Delsarte–Yudin and Cohn–Woo three-point bounds for 84 particles on the sphere S⁹ with the inverse-cube repulsion 1/r³

N = 84 classical particles lie on the unit sphere in ℝ¹⁰, and r is the chord between two. The energy E sums 1/r³ over all 3486 pairs, and E₀ is its minimum.

Bounds are rounded outwards (lower ones down, upper ones up). The percentages that pairs and triples leave or close come from the printed bounds, and shares of the slack are rounded so that they add up.

With t = x·y = 1 − r²/2, a pair has f(t) = 1/(2 − 2t)^(3/2). The zonal polynomials of S⁹ are P₁ = t, P₂ = (10t² − 1)/9, P₃ = (4t³ − t)/3, P₄ = (56t⁴ − 24t² + 1)/33, P₅ = (224t⁵ − 140t³ + 15t)/99, … By the addition theorem, each structure factor S_k = 1 + (1/42) Σ_pairs P_k(t) is a sum of squares. For h = Σ c_k P_k,
E = 3528 c₀ − 42 h(1) + Σ_pairs (f − h) + 42 Σ_(k≥1) c_k S_k,
so E₀ ≥ 3528 c₀ − 42 h(1) if h ≤ f and c₁, c₂, … ≥ 0.

Where should h touch f? The uniform moments are ⟨t^j⟩ = 0, 1/10, 0, 1/40, 0, … If S₁ to S_m vanished, a particle's 83 partners would have Σ t^j = 84⟨t^j⟩ − 1 = −1, 37/5, −1, 11/10, −1, … up to j = m. Rule m, the Gauss or Radau quadrature for these sums, puts w partners at each root t of a polynomial. As f's derivatives are nonnegative, its Hermite interpolant there is an h ≤ f. Each has c_k ≥ 0, and proves E₀ ≥ 42 Σ w f. The last column is the rule's own 1 + Σ w P_(m+1)(t), which no real configuration can make negative. All entries are calculated from the unrounded t and w.
m | polynomial | t (w) | f(t) | lower bound | S_(m+1)
1 | 83t + 1 | −0.012 (83) | 0.3473 | 1210 | −8.2
2 | (t + 1)(205t − 16) | −1 (6.94), 0.078 (76.06) | 0.1250, 0.3994 | 1312 | −7.9
3 | 365t² + 45t − 32 | −0.364 (34.69), 0.241 (48.31) | 0.2219, 0.5345 | 1407.7 | −0.56
4 | (t + 1)(192t² + 13t − 16) | −1 (0.49), −0.325 (37.33), 0.257 (45.18) | 0.1250, 0.2319, 0.5518 | 1413.36 | 0.97
At m = 5, 76t³ + 180t² + 11t − 15 has a root outside (−1, 1). Rule 4 has S₆ = 2.5, S₇ = 0.23, S₈ = 1.0, S₉ = 0.64, S₁₀ = 1.7, and nothing negative up to k = 18, so by duality those degrees add nothing.

For an explicit h of degree 4, round the nodes to −1, −0.3, −0.3, 0.25, 0.25 (doubled where h is tangent). Calculated unrounded and shown to 5 decimals, f's divided differences are
order 0: 0.125, 0.23853, 0.23853, 0.54433, 0.54433
order 1: 0.16218, 0.27523, 0.556, 1.08866
order 2: 0.16149, 0.51051, 0.96847
order 3: 0.27922, 0.83265
order 4: 0.44275
h = 0.125 + 0.16218(t + 1) + 0.16149(t + 1)(t + 0.3) + 0.27922(t + 1)(t + 0.3)² + 0.44275(t + 1)(t + 0.3)²(t − 0.25)
= 0.3508 + 0.52825t + 0.73663t² + 0.87693t³ + 0.44275t⁴
= 0.43553 + 0.74748 P₁ + 0.83374 P₂ + 0.6577 P₃ + 0.26091 P₄.
Here f − h = (t + 1)(t + 0.3)²(t − 0.25)² f⁽⁵⁾(ξ)/120 ≥ 0, h(1) = 2.9354 and E₀ ≥ 1413.2.

Could real particles follow rule 4? Call its shells A, B, C. The polynomials ℓ_a = Σ ℓ_ak P_k that are 1 on shell a and 0 on the others are 0.0196 + 0.0798 P₁ + 1.0601 P₂, 0.3993 − 1.8927 P₁ − 2.292 P₂, 0.5811 + 1.8129 P₁ + 1.2319 P₂. Sums of their products would be uniform averages, so a pair in shell c, at t, would carry 84 Σ ℓ_ak ℓ_bk P_k(t)/n_k − ℓ_a(1)δ_bc − ℓ_b(1)δ_ac triangles with the other sides a and b, where n_k = 1, 10, 54 counts harmonics. The table uses the unrounded t and ℓ, and takes each triangle on one of its sides.
ab on c | Gram determinant | count
AA on A | −4 | −0.592
AB on A | −1.754 | 1.932
AC on A | −0.552 | −1.851
BB on A | −0.421 | −8.525
BC on A | −0.005 | 43.921
CC on A | −0.264 | 3.112
BB on B | 0.616 | 11.248
BC on B | 0.778 | 25.192
CC on B | 0.72 | 19.415
CC on C | 0.836 | 28.109
The count is negative for AA on A, AC on A and BB on A. The count is positive, although a negative determinant forbids the triangle, for AB on A, BC on A and CC on A.

For three distinct particles x, y, z let u = x·y, v = x·z, p = y·z − uv and q = (1 − u²)(1 − v²). The zonal polynomials of the azimuths about x become Q₀ = 1, Q₁ = p, Q₂ = (9p² − q)/8, Q₃ = (11p³ − 3pq)/8, Q₄ = (143p⁴ − 66p²q + 3q²)/80, Q₅ = (39p⁵ − 26p³q + 3pq²)/16, … Averaged over triples, M_k[i, j] = 82⟨u^i v^j Q_k⟩ + ⟨u^(i+j) (1 − u²)^k⟩ is positive semidefinite, by the same addition theorem, and the Gram determinant requires q ≥ p². A semidefinite program adds this up to total degree D, and interval arithmetic verifies its bound.
D | moments | nearest shells t (w) with w > 0.06, uncertified | lower bound | seconds
8 | 40 | −1 (0.5), −0.76 (0.1), −0.32 (37.3), 0.26 (45.1) | 1413.76 | 0.5
10 | 66 | −1 (0.2), −0.85 (0.5), −0.34 (26.3), −0.25 (11.6), 0.26 (44.4) | 1414.40 | 0.4
12 | 101 | …, −0.9 (0.1), −0.55 (3.5), −0.29 (34.6), 0.05 (1.7), 0.26 (42.8) | 1414.92 | 3.7
14 | 146 | …, −0.56 (2.5), −0.32 (31.7), −0.14 (4.2), 0.14 (4.4), 0.27 (39.7) | 1415.21 | 17
16 | 203 | …, −0.4 (6.5), −0.28 (29), 0.04 (1.6), 0.24 (23.2), 0.29 (20) | 1415.26 | 33

The best of 1000 numerical descents has, numerically, 84 inequivalent sites, with t from −0.886 to 0.399. Its verified energy gives 1415.26 ≤ E₀ ≤ 1419.23. Random positions average 1614.4, so the correlation energy (the amount that the upper bound saves) is 195.2. Pairs alone leave 3.0% of the correlation energy. Triples close 6.8% of that at D = 8, 17.7% at D = 10, 26.6% at D = 12, 31.5% at D = 14 and 32.4% at D = 16, leaving 2.0%.

At D = 12 the gain over pairs (uncertified) falls to 30% without M₁, 47% without M₂ and 28% without M₃. It stays above 95% without any one of q ≥ p², M₀, M₄ and M₅. These tests don't cover the other constraints. At D = 16, S₁ to S₆ are 0, 0.00042, 0, 0.045, 1.1, 2.2 in the relaxed optimum (where 0 means under 10⁻⁴) and 1.1×10⁻⁶, 0.00020, 0.0029, 0.043, 1.5, 1.5 in the trial. On the trial, the certificate's slack comes from penalized triangles (37%), M₃ (34%), M₄ (15%), M₂ (7%) and smaller terms (7%). No pair's slack can exceed the gap, so interval bounds on it show that a ground state has every r ≥ 0.36.